The best shape of cluster for the Kondo–Heisenberg model on the dice lattice at n = 1

Spin-½ electrons move on an infinite two-dimensional lattice with sites A, B and C in each cell. Each site i also has a localized spin ½, labelled i′. Each cell's bonds, with the far end's cell offset in brackets, are A–B, B–A(1,0), C–A(1,0), B–A(0,1), C–A(0,1), C–A(1,1). Coordination numbers are 6 for A, and 3 for B and C.

  H = Σ_bonds [−t T_ij + J′ S_i′·S_j′] + Σ_sites J_K S_i·S_i′,

with T_ij = Σ_σ (c†_iσ c_jσ + h.c.) and S_i the spin at i. Here t = 1, J′ = 0.2 and J_K = 0.5. There is n = 1 electron per site, and e is the ground-state energy per site.

Which of these clusters of four sites gives the highest lower bound on e? Sites are named by position, so B10 is site B of cell (1,0).
  (a) A00 B00 C00 A01
  (b) A00 B00 A01 A10
  (c) B00 C00 A01 B01
  (d) B00 C00 A01 A10

Bounds are rounded outwards (lower ones down, upper ones up). Gaps come from the printed numbers.

Averaging a ground state over the lattice's symmetries keeps its energy and gives equivalent terms equal means. The equivalent sites are B ~ C. So if a cluster operator h has the same total coefficient, for each type of term, as one cell of H, then 3e = ⟨h⟩, which is at least the lowest level λ of h over all sectors of particle number and Sᶻ. Particle–hole symmetry makes a chemical potential unnecessary. A cluster's means refer to the lowest state of h, or to a mixture if there are several. A cell has six bonds, so with the sites numbered as listed, equal weights are:
cluster | bonds | shape | weight of a bond | of a site (A, B)
(a) | 12 24 34 | path | 2 | 1/2, 1
(b) | 12 23 24 | star | 2 | 1/3, 2
(c) | 13 23 34 | star | 2 | 1, 2/3
(d) | 13 14 23 24 | 4-ring | 3/2 | 1/2, 1

Upper bounds come from trial states. Uncorrelated sites, filled at random so as to minimize just the on-site terms, have energy −0.375. A Fermi sea among frozen local spins (hardly any net spin) gives e ≤ −1.6293. Separate strips holding 7/9 of the bonds, in matrix-product states of bond dimension 50, give e ≤ −1.4619. A gap is the distance from a lower bound to −1.6293, relative to the energy −0.375 + 1.6293 = 1.2543 gained over the uncorrelated sites.

N lists the particle numbers in one optimal mixture, with uncertified probabilities.
cluster | equal weights | optimized weights | gap | N | seconds
(a) | −3.2053 | −3.0357 | 112% | 4 | 0.4
(b) | −2.5370 | −2.5370 | 72% | 4 | <0.1
(c) | −2.5963 | −2.5963 | 77% | 4 | <0.1
(d) | −2.2788 | −2.2788 | 52% | 4 | <0.1

Cluster (d) is best either way. Here a cluster with more bonds always gives the better optimized bound. Reweighting helps (a) most, by 0.1696.

The weights of (a) round to
  h = −2.32 T_12 − 3 T_24 − 0.68 T_34 + 0.14 S_1·S_1′ + 0.36 S_4·S_4′ + 1.03 S_2·S_2′ − 0.03 S_3·S_3′ + 0.6 S_1′·S_2′ + 0.6 S_2′·S_4′.
With 0, 1, 2, … electrons the lowest levels are about −0.60, −4.52, −8.28, −8.75, −9.108, −8.75, −8.28, −4.52, −0.60. The proved minimum gives e ≥ −9.1085/3 ≥ −3.0362. A separate certificate, not shown, has less rounded coefficients, and its own minimum over all particle numbers gives −3.0357.

For (d) the weights round to
  h = −6(T_13 + T_14 + T_23 + T_24)/4 + 0.5(S_3·S_3′ + S_4·S_4′)/2 + (S_1·S_1′ + S_2·S_2′)/2 + 1.2(S_1′·S_3′ + S_1′·S_4′ + S_2′·S_3′ + S_2′·S_4′)/4.
The levels are about −0.60, −3.62, −6.61, −6.73, −6.836, −6.73, −6.61, −3.62, −0.60. The proved minimum gives e ≥ −6.8364/3 = −2.2788.

The gap 0.6495 of (d) splits among the terms of H by the difference of their uncertified means:
term | coefficient per site | mean in the bound | in the best trial state | part of the gap
T_ij | −2 | 0.997 | 0.741 | 0.512
S_i·S_i′ on A | 1/6 | −0.246 | −0.019 | 0.038
S_i·S_i′ on B and C | 1/3 | −0.257 | −0.135 | 0.041
S_i′·S_j′ | 0.4 | −0.397 | −0.250 | 0.059

Two shapes can share H, each adding its own λ. Pairing (d) with (b) gives −2.2755 and with (c) −2.2772, and pairing it with (a) gains nothing at this precision.

Result: −2.2755 ≤ e ≤ −1.6293, a gap of 52%. The lower bound comes from pairing (d) with (b), by a separate certificate that is not shown.

With J_K and J′ tripled, the optimized bounds become (a) −3.4909, (b) −3.0287, (c) −3.1974 and (d) −2.8718, so the lead is unchanged.